Completing the square for He₂H₂⁵⁺ as a rectangle

Nuclei 1,2 (charge 1) are at height z = 0.96, 0.4 from the z axis, at azimuths 0° and 180°; nuclei 3,4 (charge 2) are at height z = −0.96, 0.4 from the z axis, at azimuths 0° and 180°. They are held fixed. An electron in ℝ³, at distances r₁, …, r₄ from them, has H = −½Δ − 1/r₁ − 1/r₂ − 2/r₃ − 2/r₄ in atomic units. We bound its ground energy E from below by an inequality that holds point by point.

Bounds are rounded outwards (lower ones down, upper ones up). Gaps, and the percentages of them closed, come from the printed numbers.

For any real vector field F, ‖∇ψ + Fψ‖² ≥ 0 shows that E is at least the infimum of W = V + ½div F − ½|F|², V being H's potential. With unit vectors uᵢ pointing away from the nuclei, div uᵢ = 2/rᵢ. So F = u₁ + u₂ + 2u₃ + 2u₄ cancels V exactly, but reaches |F| = 6 far away and proves only E ≥ −18.

The point group C₂v makes the sites within {1,2} and {3,4} equivalent. The distances are
site | to 1 | to 2 | to 3 | to 4
1 | 0 | 0.8 | 1.92 | 2.08
3 | 1.92 | 2.08 | 0 | 0.8

Keep those cusps but let F = Σ fᵢuᵢ weaken with tᵢ = rᵢ/(rᵢ + 1.2). Then V + ½div F = Σ [(fᵢ − Zᵢ)/rᵢ + ½uᵢ·∇fᵢ], Zᵢ being the charges. Tuning the coefficients, and then searching among round ones nearby, gives
f₁ = 1 − 2t₁ − t₁² + 2t₁t₂ − 0.5t₁t₃,
f₃ = 2 − 3.5t₃ − 4t₃² + 4t₃t₁ − t₃t₂ + 4.5t₃t₄,
and the others by symmetry. Far away every t is 1, so Σ fᵢ = 2×(−0.5) + 2×2 = 3 and W = −4.5. At some nearer points, in floating point, with W from the two rounded columns before it:
point | all tᵢ | all fᵢ | V + ½div F | ½F² | W
centroid | 0.46 0.46 0.46 0.46 | 0.18 0.18 1.13 1.13 | −4.333 | 1.539 | −5.872
midway 1–2 | 0.25 0.25 0.62 0.62 | 0.48 0.48 0.49 0.49 | −5.426 | 0.453 | −5.879
midway 3–4 | 0.62 0.62 0.25 0.25 | 0.07 0.07 1.62 1.62 | −4.667 | 0.008 | −4.675
midway 1–3 | 0.44 0.51 0.44 0.51 | 0.27 0.04 1.24 1.01 | −4.069 | 1.690 | −5.759
1.2 beyond 1, seen from the centroid | 0.50 0.58 0.72 0.73 | 0.15 −0.14 0.81 1.00 | −2.044 | 1.679 | −3.723
At a nucleus W stays finite, but can depend on the direction of approach: −6.29 ± 0.08 at 1 and −5.43 ± 0.82 at 3. The lowest value that a search finds is −6.373, at nucleus 1. Points prove nothing between them, so interval arithmetic covers space, up to symmetry, with about 30000 boxes, and proves W ≥ −6.38 in all of them and beyond. Hence E ≥ −6.38.

W is concave in the coefficients, so tuning them is a convex problem. The proved floors below come from unrounded coefficients, tuned with a penalty on their size and a margin far away to spare boxes; the last column is the optimum without those, on sample points and uncertified. If ten million boxes give no proof, the penalty is raised, and the table counts only the last try. Gaps are measured from the top of −5.895 ≤ E ≤ −5.881, which 15 Sturmian shells give in 1.5 s.
terms in fᵢ | coefficients | E ≥ | gap/(−E) | boxes | time | optimum
tᵢ | 2 | −9.76 | 66% | 2000 | 0.4 s | −9.72
up to tᵢ² | 4 | −8.16 | 39% | 4000 | 0.3 s | −8.07
up to tᵢ⁴ | 8 | −7.17 | 22% | 50000 | 0.4 s | −7.13
up to tᵢ², tᵢtⱼ | 10 | −6.26 | 6.4% | 100000 | 0.9 s | −6.23
up to tᵢ³, tᵢtⱼ | 12 | −6.07 | 3.2% | 300000 | 1.9 s | −6.06
up to tᵢ⁴, tᵢtⱼ, tᵢ²tⱼ, tᵢtⱼ² | 26 | −5.939 | 0.99% | 2000000 | 10 s | −5.927

From the optimum −8.07, two more powers of tᵢ close 43% of the gap, and the products tᵢtⱼ instead close 84%. Leaving out one product and its symmetric partners lowers the optimum −6.23 to −6.33 for t₁t₃ (1.92 apart) and −6.31 for t₁t₄ (2.08 apart), but widens the fourth row's optimal gap by under a fifth for t₁t₂ (0.8 apart) or t₃t₄ (0.8 apart).